Replacing the long-range repulsion in a 13-dot piece of the square lattice by a short-range lower bound

The dots, with one orbital each, lie on a square grid:

 1   2   3   4
 5   6   7   8   9
10  11      12  13

The 17 nearest-neighbour bonds are 1–2–3–4, 5–6–7–8–9, 10–11, 12–13, 1–5, 2–6, 3–7, 4–8, 5–10, 6–11, 8–12 and 9–13. The Hamiltonian is H = −t Σ hᵢⱼ + U Σ nᵢ↑nᵢ↓ + Σ Vᵢⱼnᵢnⱼ, where hᵢⱼ = Σσ (c†ᵢσ cⱼσ + h.c.) hops along a bond. Here t = 1 and U = 12, so energies are in units of t. The last sum has each pair of dots once. At r spacings apart, Vᵢⱼ is 4/r rounded to 0.01.

E₀ is the lowest energy of this finite extended Hubbard model with three electrons. How much of the repulsion can a short-range model keep, while staying below it as an operator?

Bounds are rounded outwards (lower ones down, upper ones up), and the uniform repulsion W is rounded down. Errors come from the printed numbers.

Up to one-body terms the repulsion is ½Σᵢⱼ Vᵢⱼnᵢnⱼ, with Vᵢᵢ = U. Some of its rows are:
dot 1: 12.00, 4.00, 2.00, 1.33, 4.00, 2.83, 1.79, 1.26, 0.97, 2.00, 1.79, 1.11, 0.89
dot 2: 4.00, 12.00, 4.00, 2.00, 2.83, 4.00, 2.83, 1.79, 1.26, 1.79, 2.00, 1.41, 1.11
dot 3: 2.00, 4.00, 12.00, 4.00, 1.79, 2.83, 4.00, 2.83, 1.79, 1.41, 1.79, 1.79, 1.41
dot 4: 1.33, 2.00, 4.00, 12.00, 1.26, 1.79, 2.83, 4.00, 2.83, 1.11, 1.41, 2.00, 1.79
dot 5: 4.00, 2.83, 1.79, 1.26, 12.00, 4.00, 2.00, 1.33, 1.00, 4.00, 2.83, 1.26, 0.97
dot 6: 2.83, 4.00, 2.83, 1.79, 4.00, 12.00, 4.00, 2.00, 1.33, 2.83, 4.00, 1.79, 1.26

Put xᵢ = nᵢ − ρᵢ, with ρ = (0.22, 0.26, 0.26, 0.12, 0.3, 0.2, 0.13, 0.17, 0.28, 0.31, 0.17, 0.18, 0.4) rounded from the density of H's numerical ground state, so that Σxᵢ = 0; all eigenvalues below are on such neutral vectors. If V − W is positive semidefinite on them, dropping ½x·(V − W)x can only lower the energy. This is Onsager's argument, and it leaves the repulsion W and a one-body potential. The simpler model's ground state, tried in the full H, also gives an upper bound. A uniform on-site W can be as large as V's least eigenvalue, 6.175, whose charge pattern is (0.25, −0.39, 0.34, −0.20, −0.33, 0.48, −0.37, 0.29, −0.09, 0.17, −0.16, −0.06, 0.05). With W = 6.17, the dropped term's mean in H's numerical ground state is spread over V's eigenvectors as follows.

eigenvalue v | ⟨x²⟩ along it | ½(v − 6.17)⟨x²⟩
6.175 | 0.2167 | 0.001
6.594 | 0.2192 | 0.046
6.979 | 0.2629 | 0.106
7.536 | 0.2149 | 0.147
7.853 | 0.2323 | 0.195
8.128 | 0.2300 | 0.225
8.812 | 0.2313 | 0.306
9.129 | 0.2100 | 0.311
10.394 | 0.1600 | 0.338
11.889 | 0.1399 | 0.400
14.009 | 0.0896 | 0.351
19.102 | 0.0418 | 0.270

A small semidefinite program then chooses, for each of three ranges, a W that is positive semidefinite on neutral vectors and makes that mean nearly least, and V − W ⪰ 0 is checked exactly after rounding. The longest-ranged W is not shown. The table has each entry where some W isn't 0.

dot or pair | V | W on-site | W up to one bond
1 | 12.00 | 7.19 | 9.68
2 | 12.00 | 5.84 | 8.68
3 | 12.00 | 6.18 | 8.29
4 | 12.00 | 7.20 | 8.47
5 | 12.00 | 5.65 | 7.91
6 | 12.00 | 5.25 | 8.08
7 | 12.00 | 6.63 | 7.16
8 | 12.00 | 5.22 | 7.70
9 | 12.00 | 7.48 | 8.47
10 | 12.00 | 7.46 | 9.43
11 | 12.00 | 6.79 | 9.12
12 | 12.00 | 7.18 | 8.65
13 | 12.00 | 6.82 | 9.61
1–2 | 4.00 | 0 | 1.56
1–5 | 4.00 | 0 | 1.31
2–3 | 4.00 | 0 | 1.19
2–6 | 4.00 | 0 | 0.93
3–4 | 4.00 | 0 | 1.31
3–7 | 4.00 | 0 | 0.46
4–8 | 4.00 | 0 | 0.82
5–6 | 4.00 | 0 | 0.36
5–10 | 4.00 | 0 | 1.06
6–7 | 4.00 | 0 | 0.99
6–11 | 4.00 | 0 | 1.09
7–8 | 4.00 | 0 | 1.00
8–9 | 4.00 | 0 | 0.39
8–12 | 4.00 | 0 | 0.88
9–13 | 4.00 | 0 | 1.36
10–11 | 4.00 | 0 | 1.55
12–13 | 4.00 | 0 | 1.40

Each interacting model's energy is certified by Cholesky factorization in every spin sector, in about 0.2 s. The best determinant found gives −1.330, which is 0.296 above the last row's upper bound. Errors are measured from that bound, as shares of this correlation energy.

W | largest eigenvalue of V − W | dropped term's mean in H's state | Σ⟨nᵢ↑nᵢ↓⟩ in the simpler model | E₀ ≥ | E₀ ≤ | lower bound's error
none (Hartree) | 19.10 | 9.633 | 0.22 | −12.794 | 1.422 | 3773%
uniform on-site | 12.93 | 2.696 | 0.03 | −4.637 | −1.149 | 1017%
on-site | 12.63 | 2.293 | 0.03 | −4.258 | −1.126 | 889%
up to one bond | 8.29 | 0.728 | 0.01 | −2.448 | −1.492 | 278%
up to two bonds | 4.76 | 0.261 | 0.01 | −1.903 | −1.607 | 94%
all of V | 0.00 | 0.000 | 0.01 | −1.627 | −1.626 | –

Cutting V off in the fluctuations x, while keeping the one-body potential, isn't safe. Taking U alone or U and the bonds' Vᵢⱼ as W leaves least eigenvalues of −5.83 and −4.88 in V − W, and gives energies of about 2.060 and −0.748, both above E₀.